The saturation field of the spin-(½, 5/2) Heisenberg bond-alternating chain

Each cell n ∈ ℤ has spins aₙ and bₙ of lengths ½ and 5/2 (ħ = 1), and

H = H₀ − h Sᶻ_total, with H₀ = Σₙ [aₙ·bₙ + 2 bₙ·aₙ₊₁].

Bracket h_sat, the least h at which the polarized state is a ground state.

Upper bounds are rounded up.

The polarized state has ⟨H₀⟩ = 5/4 + 2 × 5/4 = 3.75 per cell. A magnon (one spin lowered by a step) of momentum k costs an eigenvalue of h + T, where the Hermitian matrix T has

T_aa = −7.5, T_bb = −1.5, T_ab = √5 (0.5 + e^(−ik)).

With u = cos k, det(h + T) = h² − 9h − 5u + 5. This is h(h − 9) at k = 0 and h² − 9h + 10 at k = π. Over all k, the largest root in h occurs at k = 0. Below it a magnon lowers the energy, so h_sat ≥ h₁ = 9, where det(h + T) = −5(u − 1).

For each spin let ν = s − Sᶻ and β = S⁺/√(2s). Then, summing the quadratic form over sites, H = const + β†(h + T)β + V, with

V = Σₙ [ν(aₙ)ν(bₙ) + 2 ν(bₙ)ν(aₙ₊₁) + (h − 1.5) ν(bₙ)(ν(bₙ) − 1)/5].

At h = 9, with |A|² = A†A, β†(h + T)β = Σₙ [(1/2) |a⁺ₙ + b⁺ₙ|² + |b⁺ₙ + a⁺ₙ₊₁|²]. Every part is nonnegative at h₁, so h_sat = h₁ exactly.

For comparison, H is the sum of the translates of

K = a₂·b₂ + 2 b₁·a₂ − h[aᶻ₂ + (1/2) (bᶻ₁ + bᶻ₂)],

whose polarized state lies below all its states with 1, 2, 3 and 4 magnons beyond h ≈ 9.195, 6.104, 4.567 and 3.648 respectively (no larger number needs more than the highest of these), so h_sat ≤ 9.195. Adding to K the best terms that cancel between translates gives 9.00001.

With coupling g on bₙ·aₙ₊₁, the cluster b₁…b₃ confirms each h₁ as h_sat to 0.00001:

g | h₁ | reached at
−2 | 2 | k = π
0.5 | 4.5 | k = 0
1 | 6 | k = 0
3 | 12 | k = 0
4 | 15 | k = 0
6 | 21 | k = 0